The electron repulsion of HNF⁻ from density matrices under an energy cap

HNF⁻ lies in the yz plane, with z pointing from N to F and H on the +y side. It has N–H = 1.05 Å, N–F = 1.56 Å and ∠HNF = 95°. Ĥ is the Coulomb Hamiltonian of 12 electrons (6 more are frozen) in 8 orbitals: 4a′² 5a′² 1a″² 6a′² 7a′² 2a″² of Hartree–Fock (RHF) in aug-cc-pVDZ, and the 2 virtual combinations closest to the STO-3G space. Its rounded integrals define a finite-basis problem, not the continuum one. Energies are in mEh, with totals counted from E(RHF) = −154.357 Eh. The Fock levels are 4a′ −746 (68% on N), 5a′ −368 (70% on F), 1a″ −347 (92% on F), 6a′ −316 (77% on F), 7a′ −199 (65% on N), 2a″ −93 (91% on N), 8a′ 589 (75% on N) and 9a′ 847 (55% on H). Percentages are uncertified weights of orbitals on atoms and, below, of vectors in excitations i → a of the RHF determinant (only the largest are listed).

ψ is the lowest of 184 ¹A′ states (in Cs), and A is the electron repulsion, Σ1/r_ij over pairs of the 12 active electrons (in Eh). Operators are projected on these states. Enclose ⟨A⟩ in ψ by semidefinite programs over the 616 elements of the one- and two-electron density matrices, given the electron number N, the spin S and an upper bound U on the energy. Bounds are rounded outwards. Widths are taken from the printed bounds; other table entries, intermediate steps and diagnostics use unrounded values.

On the ¹A′ states, verified factorizations give A₋ = 28.35 ≤ A ≤ A₊ = 34.44. Every state has ⟨O†O⟩ ≥ 0 for O ~ aa (D), a†a† (Q) and a†a (G), and ⟨O†O + OO†⟩ ≥ 0 for aaa (T1). For O ~ a†a that keep its spin and spatial symmetry, the eigenstate ψ also obeys 16 Brillouin equations ⟨[Ĥ, O]⟩ = 0 (B) and, being the lowest, stability, ⟨[O†, [Ĥ, O]]⟩ ≥ 0 (St). So ⟨A⟩ lies between the extremes of A over all density matrices that pass these tests and have ⟨Ĥ⟩ ≤ U; no gap is needed. With U = −51.65, from full CI, verified dual solutions give these intervals, whose widths are in units of 0.135, the distance from RHF's 30.443 to the uncertified true 30.308:
conditions | largest block | seconds | energy ≥ | ⟨A⟩ | width
D and occupations ≤ 2 | 24 | 1.0 | −11767 | [17.81, 32.86] | 110
DQ | 24 | 1.6 | −104 | [29.65, 30.79] | 8.4
DQG | 40 | 4.0 | −54.1 | [30.17, 30.44] | 2.0
DQG + B | 40 | 3.8 | −54.1 | [30.270, 30.341] | 0.53
DQG + T1 | 94 | 14 | −53.3 | [30.20, 30.41] | 1.6
DQG + T1 + B | 94 | 13 | −53.3 | [30.277, 30.334] | 0.42

B removes 74% of the DQG width. It cannot raise the energy bound, since the relaxed set is closed under orbital rotations. T1 takes the distance from that bound to U from 2.45 to 1.65, for which a square-root law predicts a width of 0.27×√(1.65/2.45) ≈ 0.22; it is 0.21. Keeping occupations between 0 and 2, DQG + B gives [30.263, 30.348] without D, [30.11, 30.53] without Q and [30.00, 30.45] without G.

On states of this N and S, with the squares O†O sorted by O's spin, the DQG certificates read, with rounded multipliers, A − 30.17 ⪰ 0.0258(U − Ĥ) + squares, whose mean in ψ includes 68% from singlet G, 11% from triplet G and 9.0% from singlet Q; and 30.44 − A ⪰ 0.0270(U − Ĥ) + squares, whose mean in ψ includes 65% from singlet G, 12% from triplet G and 11% from singlet Q. DQG's extreme one-electron density matrices (uncertified) differ most in:
element | at the minimum | in ψ | at the maximum
6a′–8a′ | 0.083 | 0.046 | 0.011
7a′–9a′ | 0.054 | 0.021 | −0.015
7a′–8a′ | 0.034 | 0.007 | −0.022
4a′–9a′ | 0.031 | 0.003 | −0.022
The minimum has |⟨[Ĥ, O]⟩| = 72 for the rotation of 4a′ into 9a′, and a violated doublet T1 condition, led by a(5a′) a(6a′) a(9a′). The maximum has |⟨[Ĥ, O]⟩| = 69 for the rotation of 4a′ into 9a′, and a violated doublet T1 condition, led by a(4a′) a(7a′) a(9a′).

Looser caps give these intervals, beside the extremes over genuine states under the same cap:
cap U | all ¹A′ states (uncertified) | DQG | DQG + B | DQG + B + St
none | – | [28.35, 34.44] | [29.25, 33.18] | [29.52, 32.24]
0 (RHF) | [29.75, 30.93] | [29.73, 30.95] | [30.15, 30.57] | [30.15, 30.57]
−50.2 (CISD) | [30.21, 30.41] | [30.14, 30.47] | [30.261, 30.352] | [30.261, 30.352]
−51.65 (full CI) | [30.3041, 30.3128] | [30.17, 30.44] | [30.270, 30.341] | [30.270, 30.341]

Under the RHF and CISD caps, DQG + B gives a narrower interval than perfect knowledge of which density matrices belong to states would. With no cap, B and St leave 45% of DQG's interval, and B alone 65%. The RHF value, 30.4427, is first excluded by DQG, and DQG + T1 + B proves that correlation in this space lowers ⟨A⟩ by 0.108 to 0.166 Eh.